Model of an ion on its first red and second blue sidebands: third level of a sector

A doublet (σz = ±1, σ₊ = σ₋† = |↑⟩⟨↓|) couples to an untruncated oscillator a. In units of a's quantum,
H = a†a + 0.25σz + (aσ₊ + a†σ₋) + 0.2(a†²σ₊ + a²σ₋).
Enclose the third-lowest eigenvalue E among the states that H connects to |0,↓⟩ (no quanta).

Bounds are rounded outwards (lower ones down, upper ones up). Gaps come from the printed numbers.

aσ₊ annihilates |0,↓⟩, and a†²σ₊ and a†σ₋ alternately generate |0,↓⟩, |2,↑⟩, |3,↓⟩, |5,↑⟩, |6,↓⟩, …. In this chain d(n) = ⟨n|H|n⟩ and β(n) = ⟨n−1|H|n⟩², counting sites from 0.
|3j,↓⟩: d(2j) = 3j − 0.25, β(2j) = 3j.
|3j+2,↑⟩: d(2j+1) = (3j+2) + 0.25 = 3j + 2.25, β(2j+1) = 0.04(3j+2)(3j+1).
Thus d = −0.25, 2.25, 2.75, 5.25, 5.75, 8.25, 8.75, 11.25, … and β = 0, 0.08, 3, 0.8, 6, 2.24, 9, 4.4, ….

For any weight q > 0, a link can lower the energy by at most qψ(n)² + (β/q)ψ(n−1)², by a completed square. So H ≥ diag R, with R(n) = d(n) − q(n) − β(n+1)/q(n+1) and q(0) = 0. For the tail, q(2j) = 0.5(3j) and q(2j+1) = 0.4(3j+2) give
R(2j) = 3j − 0.25 − 0.5(3j) − 0.1(3j+1) = 1.2j − 0.35,
R(2j+1) = 3j + 2.25 − 0.4(3j+2) − 2 = 1.8j − 0.55.
Beyond site 9, R(n) ≥ R(10) = 5.65 ≥ x = 2.704, so there the pivots of H − x, eliminated inwards by p(n) = d(n) − x − β(n+1)/p(n+1), are at least q(n). From q(10) = 7.5, rounding down:
p(9): 11.546 − 15/7.5 → 9.546
p(8): 9.046 − 7.28/9.546 → 8.283
p(7): 8.546 − 12/8.283 → 7.097
p(6): 6.046 − 4.4/7.097 → 5.426
p(5): 5.546 − 9/5.426 → 3.887
p(4): 3.046 − 2.24/3.887 → 2.469
p(3): 2.546 − 6/2.469 → 0.115
p(2): 0.046 − 0.8/0.115 → −6.911
p(1): −0.454 + 3/6.911 → −0.02
p(0): −2.954 + 0.08/0.02 → 1.046
With two negative pivots, Sylvester's law of inertia allows at most two levels below x, so E ≥ 2.704.

Cutting the chain after site 9 can only raise each level (Ritz). At x = 2.706, rounding up:
p(9): 11.544 → 11.544
p(8): 9.044 − 7.28/11.544 → 8.414
p(7): 8.544 − 12/8.414 → 7.118
p(6): 6.044 − 4.4/7.118 → 5.426
p(5): 5.544 − 9/5.426 → 3.886
p(4): 3.044 − 2.24/3.886 → 2.468
p(3): 2.544 − 6/2.468 → 0.113
p(2): 0.044 − 0.8/0.113 → −7.035
p(1): −0.456 + 3/7.035 → −0.029
p(0): −2.956 + 0.08/0.029 → −0.197
Three are negative, so E < 2.706.

Likewise, with more digits and enough sites to converge, for levels 1 to 4:
level | uncoupled | lower | upper
1 | −0.25 | −0.3030 | −0.3029
2 | 2.25 | 0.6869 | 0.6870
3 | 2.75 | 2.7054 | 2.7055
4 | 5.25 | 4.2589 | 4.2590
Levels 1 and 2 stay at least 0.989 apart.

Levels 2 to 4 have the mean spacing D ≈ 1.79. Each row is a separate certificate, whose pivots keep more digits than the worked ones.
last site kept | lower (pivots) | upper (chain cut there) | gap/D | time
2 | 1.25 (tail) | 4.26 | 1.7 | 4 ms
3 | 2.05 (tail) | 3.94 | 1.1 | 3 ms
5 | 2.682 | 2.777 | 0.053 | 3 ms
7 | 2.7044 | 2.7073 | 0.0016 | 3 ms
10 | 2.7054415 | 2.7054452 | 2.1e-6 | 3 ms
12 | 2.705443451 | 2.705443477 | 1.5e-8 | 4 ms
(tail): set by the least R further out.

The uncertified eigenvector's largest weights are 41% on |5,↑⟩, 40% on |6,↓⟩ and 11% on |2,↑⟩, with ⟨a†a⟩ ≈ 5.32 and ⟨σz⟩ ≈ 0.148.